Moment hierarchy for the spin-1/2 Heisenberg model on the triangle-decorated fluorite net, J = (1, 1, 1)

Spins 1/2 sit on the infinite fluorite net with an extra site joined to both ends of every bond. Its 3D cell has eleven sites (A, B1, B2, C1 to C8), and B1(1,0,0) is B1 shifted by (1,0,0) cells. Each cell's 24 bonds form three symmetry classes:
class 1, J₁ = 1: A–B1, A–B1(1,0,0), A–B1(0,1,0), A–B1(0,0,−1), A–B2, A–B2(−1,0,0), A–B2(0,−1,0), A–B2(0,0,1) (original bonds, making a connected net)
class 2, J₂ = 1: A–C1, A–C2, A–C3(0,0,−1), A–C4, A–C5, A–C6, A–C7, A–C8 (making eight-arm stars)
class 3, J₃ = 1: B1–C2(−1,0,0), B1–C3, B1–C5(0,−1,0), B1–C8, B2–C1(1,0,0), B2–C4(0,1,0), B2–C6, B2–C7(0,0,−1) (making four-arm stars)
H = Σ J Sᵢ·Sⱼ counts each bond once, with ħ = 1. Bound the ground-state energy per site, e.

Bounds and proved ranges are rounded outwards (lower ends down, upper ends up), and a tiny safety margin can shift even round values. Gaps and percentages come from the printed numbers.

Let c₁, c₂, c₃ be the means of ⟨S·S⟩ over each class. Then e = (8/11)c₁ + (8/11)c₂ + (8/11)c₃. Adding angular momenta shows c₁ + c₂ + c₃ ≥ −3/4 on a triangle (A, B1, C8). Multiplying by 8/11 gives e ≥ −0.5455.

Any state bounds e from above. These repeat a unit along the given cell vectors, perhaps with commuting or disjoint gates on top, so that interval arithmetic can evaluate them on the infinite lattice.
optimized unit | repeated by | e ≤
eleven unentangled spins | (1,0,0) (0,1,0) (0,0,1) | −0.2727
eleven spins with 24 commuting gates exp(−iθSᶻSᶻ), one a bond, in local axes | (1,0,0) (0,1,0) (0,0,1) | −0.3762
one 11-site cluster | (1,0,0) (0,1,0) (0,0,1) | −0.3548
one 16-site and six 1-site clusters joined by four 4-site gates | (1,0,0) (1,−1,1) (0,1,1) | −0.3869

The matrix ⟨P†Q⟩ over any list of operators is positive semidefinite in every state. A ground state averaged over symmetries keeps its energy, so entries can be equated under translations and 48 point operations, and many vanish or coincide by spin symmetries and time reversal. Optimizing over the remaining entries, or moments, is a semidefinite program, whose dual certificate is verified in interval arithmetic. Lists are centred on A, B1 and C1, with 1 included, and reach is the sum of an operator's sites' distances from the centre, in bonds. For example, with A, B1, C1 as sites 0 to 2, the matrix's real part, summed over components, includes
P \ Q | S₀ | S₁ | S₂ | iS₀×S₁ | iS₀×S₂
S₀ | 3/4 | c₁ | c₂ | −c₁ | −c₂
S₁ | c₁ | 3/4 | ⟨S₁·S₂⟩ | c₁ | 0
S₂ | c₂ | ⟨S₁·S₂⟩ | 3/4 | 0 | c₂
iS₀×S₁ | −c₁ | c₁ | 0 | 3/8 − (1/2)c₁ | (1/2)⟨S₁·S₂⟩
iS₀×S₂ | −c₂ | 0 | c₂ | (1/2)⟨S₁·S₂⟩ | 3/8 − (1/2)c₂

rung | operators added (how many at each centre) | moments | e ≥ | relative gap to −0.3869 | uncertified c₁, c₂, c₃ | seconds
1 | Sᵢ to reach 1 (17+9+3) | 15 | −0.8182 | 111% | −0.38, −0.38, −0.37 | <0.1
2 | Sᵢ to reach 2 (53+59+23) | 64 | −0.8182 | 111% | −0.37, −0.38, −0.38 | <0.1
3 | Sᵢ·Sⱼ on bonds to reach 4 (96+96+36) | 217 | −0.5455 | 41% | −0.16, −0.26, −0.33 | 0.3
4 | Sᵢ×Sⱼ on bonds to reach 2 (24+12+3) | 241 | −0.4768 | 23% | −0.08, −0.27, −0.31 | 0.5
5 | rank-2 SᵢSⱼ on bonds to reach 2 (24+12+3) | 241 | −0.4768 | 23% | −0.08, −0.27, −0.31 | 0.5
6 | products of spins two steps apart to reach 2 (444+222+60) | 1325 | −0.4401 | 14% | −0.09, −0.22, −0.29 | 7
7 | Sᵢ to reach 3 (173+143+86); Sᵢ×Sⱼ on bonds to reach 4 (96+96+36); rank-2 SᵢSⱼ on bonds to reach 4 (96+96+36); products of spins two steps apart to reach 3 (660+426+120) | 4302 | −0.4369 | 13% | −0.07, −0.23, −0.30 | 49
Rank 2 is the symmetric traceless part of the tensor product, and pairs two steps apart get all three products. The levels of an eight-arm star require 8c₁ ≥ −2.5, but rungs 1 and 2 have −3.04 and −2.96. Rung 3 has −1.28.

Starting from rung 6's −0.4401, each group of operators is either dropped or extended by one shell, and the extensions' gains were used to choose rung 7:
operators | e ≥ if dropped | next reach (how many) | moments | e ≥ if extended
Sᵢ | −0.4415 | 3 (173+143+86) | 1445 | −0.4373
Sᵢ·Sⱼ on bonds | −0.4404 | 5 (240+216+114) | 2214 | −0.4401
Sᵢ×Sⱼ on bonds | −0.4414 | 3 (72+68+23) | 1918 | −0.4386
rank-2 SᵢSⱼ on bonds | −0.4401 | 3 (72+68+23) | 1918 | −0.4401
products of spins two steps apart | −0.4768 | 3 (660+426+120) | 2882 | −0.4377
Dropping products of spins two steps apart costs most, 0.0367 or 69% of that rung's gap. Of the extensions that were run, that of Sᵢ gains most, 0.0028 or 5.3% of that rung's gap. Adding Sᵢ·Sⱼ on bonds gained 0.2727 at first, but only 0.0003 of that is lost by dropping them now.

Rung 7 raises the −0.5455 worked out above to −0.4369, with a separate certificate that isn't printed. So −0.4369 ≤ e ≤ −0.3869, which is 0.1142 to 0.1642 below the unentangled state's −0.2727. Minimizing and maximizing a mean under rung 6 and e ≤ −0.3869 bounds it too.
symmetry-averaged mean | rung 7, uncertified | best trial state | proved range
c₁ | −0.066 | 0.032 | −0.261 to 0.138
c₂ | −0.230 | −0.236 | −0.298 to −0.008
c₃ | −0.305 | −0.328 | −0.373 to −0.096
S·S on A–C3 (2 steps) | 0.074 | not run | −0.235 to 0.195
S·S on A–A(1,0,0) (2 steps) | −0.023 | not run | ≥ −0.165
S·S on A–B1(1,1,0) (3 steps) | −0.001 | not run | ≥ −0.327
S·S on A–C1(0,1,0) (3 steps) | 0.028 | not run | not run

At other values of J₃, rung 6 and a state with commuting gates, its repeating unit and angles chosen afresh for each row, give these bounds, beside the rung's uncertified means:
J₃ | e ≥ | e ≤ | relative gap | c₁ | c₂ | c₃ | S·S on A–C3
0.25 | −0.3630 | −0.3607 | 0.64% | −0.28 | −0.28 | 0.24 | −0.22
0.5 | −0.3527 | −0.3161 | 12% | −0.19 | −0.23 | −0.14 | 0.02
0.75 | −0.3900 | −0.3183 | 23% | −0.13 | −0.22 | −0.25 | 0.08
1.25 | −0.4964 | −0.4401 | 13% | −0.05 | −0.23 | −0.32 | 0.04
1.5 | −0.5570 | −0.5044 | 10% | −0.01 | −0.24 | −0.34 | −0.003
2 | −0.6842 | −0.6339 | 7.9% | 0.02 | −0.25 | −0.36 | −0.05